Proving Temple's hypothesis for ¹Σ⁺, ³Σ⁺ and ³Π in two electrons on charges 2 and 1/2 at R = 1.5 bohr

Two electrons move in the continuum around fixed point charges: X(1) and X(2) are a distance R apart, where R = 1.5. In atomic units Ĥ = h₁ + h₂ + 1/r₁₂, with h = −∇²/2 − 2/r_X(1) − (1/2)/r_X(2). Energies omit the Coulomb energy among the centres, 1/1.5 ≈ 0.667. The point group is C∞v, of whose rotations about the z axis only multiples of 45° are used to sort the states. In each of the sectors ¹Σ⁺ (totally symmetric), ³Σ⁺ and ³Π (transforming like x), the levels are E₀ ≤ E₁ ≤ …, with each multiplet counted once. How much repulsion must a bound on E₁ keep for Temple's inequality to bound E₀?

Bounds are rounded outwards (lower ones and ρ down, upper ones up). Gaps and widths come from the printed numbers, and the gaps are rounded up.

For a normalized ψ of K symmetrized correlated Gaussians, λ = ⟨Ĥ⟩ is an upper bound and r = (Ĥ − λ)ψ is the residual. If λ < ρ ≤ E₁, then (Ĥ − E₀)(Ĥ − ρ) ≥ 0, which gives Temple's E₀ ≥ λ − ‖r‖²/(ρ − λ). Even with half its kinetic energy, h is certified to stay above −4.4. So with T the electrons' kinetic energy and any s > 0, Ĥ + c ≥ (T + s)/2 for c = 8.8 + s/2. Dividing the product by Ĥ + c discounts the residual's short wavelengths, and gives the weighted bound E₀ ≥ λ − μ(ρ + c)/(ρ − λ) for a certified μ ≥ 2⟨r|(T + s)⁻¹|r⟩. Both norms are rounded up far enough to cover the rounding of λ.

The states of h below −0.16 are counted by the eigenvalues above 1 of its Birman–Schwinger kernel. Expanding that in 1300 Sturmians, with a bound on the rest, shows that eigenvalue number 31 is at most 0.898, so there are only 30: 10×σ + 6×π + 3×δ + φ. Gaussian orbitals |i⟩ approximate those, and 3×π + 5×σ + δ more, marked °, allow for correlation. Bounds on their residuals prove h ≥ Σ eᵢ|i⟩⟨i| − 0.16(1 − P), where P projects on all 43. These are the main ones used below, with their radius about the centre of charge, their mean inverse distance from each kind of centre (which shows where they sit) and their e:

orbital | √⟨r²⟩ | ⟨1/r_X(1)⟩ | ⟨1/r_X(2)⟩ | e
1σ | 0.896 | 2.00 | 0.69 | −2.3377
2σ | 2.09 | 0.64 | 0.88 | −0.8693
1π | 2.40 | 0.56 | 0.46 | −0.7157
3σ | 3.00 | 0.54 | 0.34 | −0.6605
4σ | 5.1 | 0.28 | 0.33 | −0.3673
5σ | 4.4 | 0.29 | 0.31 | −0.3591
2π | 4.5 | 0.28 | 0.29 | −0.3507
3π | 5.7 | 0.26 | 0.23 | −0.3278
6σ | 6.4 | 0.25 | 0.18 | −0.3092
4π | 8.9 | 0.16 | 0.16 | −0.1967
5π | 7.6 | 0.16 | 0.16 | −0.1965
6π | 10 | 0.15 | 0.14 | −0.1872
11σ° | 5.1 | 0.45 | 0.68 | −0.0435
12σ° | 5.6 | 0.49 | 0.33 | −0.0258
14σ° | 1.5 | 1.39 | 0.93 | 1.1437

Without repulsion a configuration has its bare energy, the sum of its e. A state with an electron outside P is only known to lie above −2.3377 − 0.16 = −2.4977, a ceiling on every bound from these orbitals. Bazley's projection restores part of the repulsion: by Cauchy–Schwarz, 1/r₁₂ is at least the operator that is (Q r₁₂ Q)⁻¹ on a set Q of configurations and 0 elsewhere, so that replacement lowers every level. A bound is set either by an eigenvalue of the matrix inside Q or by something left outside. Q starts from the lowest two configurations. Each later step adds the lowest one outside if that holds the bound down, and otherwise the one that gains most at that step. The first few give a certificate: with their bare energies D on a diagonal and a rounded matrix M ≥ Q r₁₂ Q, completing squares in D + M⁻¹ − x leaves as many negative ones as there are eigenvalues below x. That is done with the exact M⁻¹ and shown rounded, without terms under 0.0005, and rounding M and x can leave it a little below the table's row for the same configurations. The conclusions use each table's last row, and not these short certificates. Each table also shows how far below λ the two bounds on E₀ fall with that ρ, rounded up.

¹Σ⁺ has 15·16/2 (σ⊗σ) + 9·10/2 (π⊗π) + 4·5/2 (δ⊗δ) + 1·2/2 (φ⊗φ) = 176 configurations. With K = 128 (6.2 s), λ = −3.5734087, ‖r‖² = 0.0765, s = 2, c = 9.8 and μ = 1.43×10⁻⁶.

added to Q | its bare energy | ρ set by | ρ | ρ − λ | Temple gap | weighted gap
nothing |  | 1σ 2σ | −3.207 | 0.3664087 | 0.209 | 0.0000258
(1σ)² | −2.3377 − 2.3377 = −4.6754 | 1σ 2σ | −3.207 | 0.3664087 | 0.209 | 0.0000258
1σ 2σ | −2.3377 − 0.8693 = −3.2070 | 1σ 3σ | −2.999 | 0.5744087 | 0.134 | 0.0000170
1σ 3σ | −2.3377 − 0.6605 = −2.9982 | Q's matrix | −2.716 | 0.8574087 | 0.0893 | 0.0000119
1σ 14σ° | −2.3377 + 1.1437 = −1.1940 | Q's matrix | −2.710 | 0.8634087 | 0.0887 | 0.0000118
1σ 11σ° | −2.3377 − 0.0435 = −2.3812 | 1σ 4σ | −2.705 | 0.8684087 | 0.0881 | 0.0000117
1σ 4σ | −2.3377 − 0.3673 = −2.7050 | Q's matrix | −2.704 | 0.8694087 | 0.0880 | 0.0000117
all 176 |  | Q's matrix | −2.680 | 0.8934087 | 0.0857 | 0.0000114

Dropping the repulsion already gives ρ > λ. For the first three, with x = −2.717:

rows of M | rows of M⁻¹, to four decimals | diagonal of D + M⁻¹ − x
1.092  −0.191  −0.281 | 0.9531  0.0790  0.0914 | −1.0053
−0.191  2.088  0.188 | 0.0790  0.4884  −0.0251 | −0.0016
−0.281  0.188  2.769 | 0.0914  −0.0251  0.3721 | 0.0909

The quadratic form is about −1.005(v₁ − 0.079v₂ − 0.091v₃)² + 0.0992(v₃ − 0.181v₂)² + 0.0014v₂². Outside Q nothing is below 1σ 4σ at −2.7050, so E₁ ≥ −2.717, against the table's −2.716.

³Σ⁺ has 15·14/2 (σ⊗σ) + 9·8/2 (π⊗π) + 4·3/2 (δ⊗δ) = 147 configurations. With K = 256 (24 s), λ = −2.740026, ‖r‖² = 0.0694, s = 2, c = 9.8 and μ = 1.95×10⁻⁶.

added to Q | its bare energy | ρ set by | ρ | ρ − λ | Temple gap | weighted gap
nothing |  | 1σ 3σ | −2.999 | −0.258974 | no bound | no bound
1σ 2σ | −2.3377 − 0.8693 = −3.2070 | Q's matrix | −2.769 | −0.028974 | no bound | no bound
1σ 3σ | −2.3377 − 0.6605 = −2.9982 | 1σ 4σ | −2.705 | 0.035026 | 1.99 | 0.000395
1σ 4σ | −2.3377 − 0.3673 = −2.7050 | 1σ 5σ | −2.697 | 0.043026 | 1.62 | 0.000322
1σ 5σ | −2.3377 − 0.3591 = −2.6968 | 1σ 6σ | −2.647 | 0.093026 | 0.747 | 0.000150
1σ 6σ | −2.3377 − 0.3092 = −2.6469 | Q's matrix | −2.641 | 0.099026 | 0.701 | 0.000141
1σ 12σ° | −2.3377 − 0.0258 = −2.3635 | Q's matrix | −2.639 | 0.101026 | 0.687 | 0.000139
all 147 |  | Q's matrix | −2.627 | 0.113026 | 0.615 | 0.000124

In this order it takes two configurations to lift ρ above λ. For the first three, with x = −2.642:

rows of M | rows of M⁻¹, to four decimals | diagonal of D + M⁻¹ − x
2.29  −0.14  −0.54 | 0.4493  0.0196  0.0482 | −0.1157
−0.14  2.84  0.15 | 0.0196  0.3535  −0.0085 | −0.0027
−0.54  0.15  4.97 | 0.0482  −0.0085  0.2067 | 0.1437

The quadratic form is about 0.144(v₃ + 0.336v₁ − 0.059v₂)² − 0.132(v₁ − 0.170v₂)² + 0.0006v₂². Outside Q nothing is below 1σ 5σ at −2.6968, so E₁ ≥ −2.6968.

³Π has 15·9 (σ⊗π) + 9·4 (π⊗δ) + 4·1 (δ⊗φ) = 175 configurations. With K = 256 (34 s), λ = −2.622801, ‖r‖² = 0.0800, s = 2, c = 9.8 and μ = 2.77×10⁻⁶. This ψ also reaches ³Φ, which Bazley's bound puts above −2.4977.

added to Q | its bare energy | ρ set by | ρ | ρ − λ | Temple gap | weighted gap
nothing |  | 1σ 2π | −2.689 | −0.066199 | no bound | no bound
1σ 1π | −2.3377 − 0.7157 = −3.0534 | 1σ 3π | −2.666 | −0.043199 | no bound | no bound
1σ 2π | −2.3377 − 0.3507 = −2.6884 | Q's matrix | −2.641 | −0.018199 | no bound | no bound
1σ 3π | −2.3377 − 0.3278 = −2.6655 | 1σ 4π | −2.535 | 0.087801 | 0.912 | 0.000230
1σ 4π | −2.3377 − 0.1967 = −2.5344 | 1σ 5π | −2.535 | 0.087801 | 0.912 | 0.000230
1σ 5π | −2.3377 − 0.1965 = −2.5342 | 1σ 6π | −2.525 | 0.097801 | 0.818 | 0.000207
1σ 6π | −2.3377 − 0.1872 = −2.5249 | ceiling | −2.498 | 0.124801 | 0.642 | 0.000163

In this order it takes three configurations to lift ρ above λ. For the first three, with x = −2.457:

rows of M | rows of M⁻¹, to four decimals | diagonal of D + M⁻¹ − x
2.43  −0.19  −0.67 | 0.4274  0.0164  0.0529 | −0.1690
−0.19  4.30  0.20 | 0.0164  0.2336  −0.0067 | 0.0022
−0.67  0.20  5.35 | 0.0529  −0.0067  0.1938 | −0.0147

The quadratic form is about −0.169(v₁ − 0.097v₂ − 0.313v₃)² + 0.0038(v₂ − 0.405v₃)² + 0.0012v₃². Outside Q nothing is below 1σ 4π at −2.5344, so E₁ ≥ −2.5344.

Below, E₀ is enclosed by λ and the smallest gap. Separate Ritz calculations bound E₁ from above. The width of E₀'s enclosure is given relative to the ionization energy (the ion's ground energy, from a separate trial function, less this level's upper bound: −2.337 + 3.573 = 1.236 for ¹Σ⁺, −2.337 + 2.740 = 0.403 for ³Σ⁺, −2.337 + 2.622 = 0.285 for ³Π).

sector | leading configurations of E₀ → E₁ (uncertified) | E₀ | width | E₁ | E₁ − E₀
¹Σ⁺ | (1σ)² (93%) → 1σ 2σ (72%) | [−3.5734201, −3.5734087] | 0.00092% | [−2.68, −2.669] | [0.893, 0.905]
³Σ⁺ | 1σ 2σ (87%) → 1σ 3σ (81%) | [−2.740150, −2.740026] | 0.031% | [−2.627, −2.623] | [0.113, 0.118]
³Π | 1σ 1π (82%) → not identified | [−2.622964, −2.622801] | 0.057% | [−2.498, −2.464] | [0.124, 0.159]

The second Ritz value of ψ's Gaussians, −2.630 in ¹Σ⁺ and −2.461 in ³Π, is above E₁ and would be a false ρ. The lowest triplet is ³Σ⁺, as the same methods give ³Π ≥ −2.622964 and at least −2.4977 in every other sector.